Is there a gap in a qubit chain with the moves 0010 ↔ 1000 and 0011 ↔ 1001?

Each site of an infinite chain has the states |0⟩, |1⟩, and H = Σhᵢ, where hᵢ acts on 4 consecutive sites as P₁ + P₂ + P₃, with orthogonal projectors on
P₁: 3|0010⟩ + 2|1000⟩
P₂: 2|0011⟩ − 3|1001⟩
P₃: the span of |0101⟩, |0110⟩, |1101⟩
Bound Δ, the infimum of the positive spectrum over all finite defects and domain walls between zero-energy states.

All bounds are rounded outwards (lower ones down, upper ones up). The percentage width comes from the printed bounds, as does the percentage after “at least”, which is rounded down.

The moves conserve the count N(1). Up to period 3, the repeating patterns on which no term acts are 0 and 1.

Upper bounds. H maps a finite defect in such patterns only to other shapes and positions of it, and any positive level among these is at least Δ (z is the Bloch phase per step, tried at ±1). A search of hundreds of defects for low levels gave this example:
- …000 1 000… only hops, in steps of 2. On it 13H = 13 + 6z + 6z⁻¹. At z = −1 this is 1/13.

On 5 sites, h₁+h₂ splits the strings on which it acts into connected classes:
00010 01000 (and 2 more with this spectrum): [[9,6], [6,4]]/13, eigenvalues 0, 1
00101 10001: [[22,6], [6,4]]/13, characteristic polynomial 13x² − 26x + 4, eigenvalues (13 − 3√13)/13, (13 + 3√13)/13
00110 10010 11000: [[17,−6,0], [−6,18,6], [0,6,4]]/13, characteristic polynomial (x − 1)(169x² − 338x + 36), eigenvalues (13 − √133)/13, 1, (13 + √133)/13
00111 10011 11001: [[4,−6,0], [−6,13,−6], [0,−6,9]]/13, eigenvalues 0, 7/13, 19/13
01010 (and 7 more with this spectrum): 1
01101: 2

On 7 sites, h₁+h₂+h₃+h₄ has these lowest classes:
0000101 0010001 1000001 (and 1 more with this spectrum): [[22,6,0], [6,13,6], [0,6,4]]/13, characteristic polynomial (x − 1)(169x² − 338x + 16), eigenvalues (13 − 3√17)/13, 1, (13 + 3√17)/13
0000111 0010011 0011001 1000011 1001001 1100001: [[4,−6,0,0,0,0], [−6,22,−6,6,0,0], [0,−6,26,0,−6,0], [0,6,0,8,−6,0], [0,0,−6,−6,27,6], [0,0,0,0,6,4]]/13, eigenvalues 0.0823, 0.169, 0.462, 1.37, …
0001111 0100111 0110011 0111001: [[4,−6,0,0], [−6,13,−6,0], [0,−6,26,−6], [0,0,−6,9]]/13, characteristic polynomial 2197x⁴ − 8788x³ + 10049x² − 3458x + 144, eigenvalues 0.0481, 0.531, 1.11, 2.31
0011100 1001100 1100100 1110000: [[4,−6,0,0], [−6,26,−6,0], [0,−6,18,6], [0,0,6,4]]/13, characteristic polynomial 2197x⁴ − 8788x³ + 9464x² − 2288x + 144, eigenvalues 0.102, 0.203, 1.34, 2.35
0011110 1001110 1100110 1110010 1111000: [[4,−6,0,0,0], [−6,13,−6,0,0], [0,−6,26,−6,0], [0,0,−6,18,6], [0,0,0,6,4]]/13, eigenvalues 0.0465, 0.126, 1, 1.43, …

Lower bounds. Let εₘ be the least nonzero level of m consecutive terms with open ends. Terms more than 3 apart commute, so their products are ≥ 0, and ‖h‖ ≤ 1. Squaring the block and adding its translates, as Knabe did, then gives Δ ≥ (mεₘ − 3²)/(m − 3), which no length below makes positive. More flexibly, a semidefinite program makes Σᵢⱼhᵢhⱼ/(m − |i − j|) − γΣhᵢ/m + Y⊗1 − 1⊗Y ≥ 0 on the block, where Y acts on the excited states of m − 1 terms, within each class of strings that they connect. Over all translates Y cancels and only distant products are missing, so H² ≥ γH and Δ ≥ γ.
m | largest matrix | εₘ ≥ | in the class of | unknowns in Y | γ | seconds
4 | 6 | 0.0465 | 0011110 | 80 | fails (≈ −0.72) | 0.09
5 | 10 | 0.0171 | 00111110 | 231 | fails (≈ −0.026) | 0.1
6 | 15 | 0.00684 | 001111110 | 634 | 0.0636 | 1
7 | 21 | 0.00286 | 0011111110 | 1726 | 0.0769230 | 3
8 | 35 | 0.00123 | 00111111110 | – | not run | 0.4
9 | 56 | 0.000538 | 001111111110 | – | not run | 0.6

What mattered at m = 7. Each version of that inequality is limited by a worst block state (uncertified), whose products at distance 0, 1, … add up to about the best γ, in units of its energy. With Y = 0 it has 1, 7, 3, 13, 30, 2, 44% of its energy on successive terms, whereas Y forces equal shares.
version | % of its energy in the leading parts of h | products by distance | γ
Y = 0 | P₂: 65, P₁: 32, P₃: 3 | 1.000, 0.232, −0.891, −0.753, ≈0, 0.026, ≈0 | none
no products beyond distance 3 | P₂: 76, P₁: 17, P₃: 7 | 1.000, −0.496, −0.031, −0.672 | none
full | P₁: 76, P₂: 24 | 1.0000, −0.2224, −0.7007, ≈0, ≈0, ≈0, ≈0 | 0.0769230

So 0.0769230 ≤ Δ ≤ 1/13, a width of under 0.001% of the upper bound. The level ε₉ ≤ 0.000539, with <1, 1, 1, 3, 8, 18, 41, ≈0, 28% of its energy on successive terms, lies at least 99% below Δ: the ends put it inside the bulk gap.